The mixture A₂B₂ in a one-dimensional trap, with contact forces

Two bosons A of mass 1 and two bosons B of mass 1 move in ℝ, each with p²/2m + ½mx² (ħ = ω = 1). A pair at distance r has V = −0.5δ(r) for AA, V = −0.75δ(r) for AB and V = 0.5δ(r) for BB. E is the ground-state energy.

Bounds, including those on the pairs' levels, are rounded outwards (lower ones down, upper ones up). The gap and percentages come from the printed numbers.

The total mass is 2 + 2 = 4. Post's identity makes H − 1/2 a sum of pair terms ½wp² + ½kr² + V, with k = mm′/4 and w = (m + m′)²/(4mm′). For gδ(r) the lowest level is η√(wk), where 2Γ(¾ − η/2)/Γ(¼ − η/2) = −γ and γ = g/(w³k)^¼.
pair | number | k | w | √(wk) | γ | η | level ≥
AA | 1 | 1/4 | 1 | 0.50000 | −0.70711 | −0.02965 | −0.0149
AB | 4 | 1/4 | 1 | 0.5000 | −1.0607 | −0.4153 | −0.2077
BB | 1 | 1/4 | 1 | 0.5000 | 0.7071 | 0.8067 | 0.4033
So E ≥ 0.5 − 0.0149 − 4 × 0.2077 + 0.4033 = 0.0576.

The internal kinetic energy of A₂ and B₂ can be reshared, since any normalized mix of pᵢ − P/N, pⱼ − P′/N′ and two species' relative momentum is conjugate to r, with P and P′ their total momenta. A share s from N bosons of total mass M gives like pairs w = 4s/M, and n unlike pairs √w = Σ√(s(N − 1)²/Mn) + √((M + M′)²/4MM′n). A gives 0.42 (was 1/2) to AA and 0.58 (was 1/2) to AB; B gives 0.83 (was 1/2) to AB and 0.17 (was 1/2) to BB (20 ms to optimize).
pair | w, rounded down | √(wk) | γ | η | level ≥
AA | 0.42 × 2 ≥ 0.84000 | 0.4583 | −0.8059 | −0.1282 | −0.0588
AB | [√(0.58 × 1/8) + √(0.83 × 1/8) + √(1/4)]² ≥ 1.1910 | 0.5457 | −0.93034 | −0.2623 | −0.1432
BB | 0.17 × 2 ≥ 0.34000 | 0.2915 | 1.588 | 1.0199 | 0.2973
Now E ≥ 0.5 − 0.0588 − 4 × 0.1432 + 0.2973 = 0.1657.

From above take exp(−½Σar²), with a = 0.43 for AA, 0.48 for AB and 0.18 for BB. A pair has ⟨r²⟩ = (1/2)R and ⟨δ⟩ = 1/√(πR), where R is its resistance in a network of conductances a. Modes within A have stiffness 2 × 0.43 + 2 × 0.48 = 1.82 and within B have stiffness 2 × 0.48 + 2 × 0.18 = 1.32. Energies are rounded up.
pair | R | (1/4)a(1/m + 1/m′) | (1/4)kR | ⟨V⟩ | all such pairs
AA | 2/1.82 ≈ 1.0989 | 0.2150 | 0.0687 | −0.2691 | 0.0146
AB | (1/2)/1.82 + (1/2)/1.32 + 1/1.920 ≈ 1.1743 | 0.2400 | 0.0734 | −0.3904 | −0.3080
BB | 2/1.32 ≈ 1.515 | 0.0900 | 0.0947 | 0.2292 | 0.4139
With the centre of mass, E ≤ 0.6205.

So 0.1657 ≤ E ≤ 0.6205. The gap 0.4548 is 22% of the trial state's Σ|⟨V⟩| = 2.06, and resharing closed 19% of Post's. Gaussians of the unrounded widths overshoot the reshared levels by totals of 0.0495 for AA, 0.3190 for AB and 0.0827 for BB, leaving 0.0036 for the trial state's extra kinetic energy and rounding. Attraction wins, as E is below the free 2. Without the trap this state has internal energy −0.336 or less, so some of the atoms bind by themselves.

Changing only AB gives:
V for AB | A's share to AB | Post | reshared | upper
0.75δ(r) | 0.29 | 2.704 | 2.730 | 3.063
−0.375δ(r) | 0.43 | 1.148 | 1.170 | 1.345
−1.5δ(r) | 0.756 | −3.508 | −2.732 | −1.224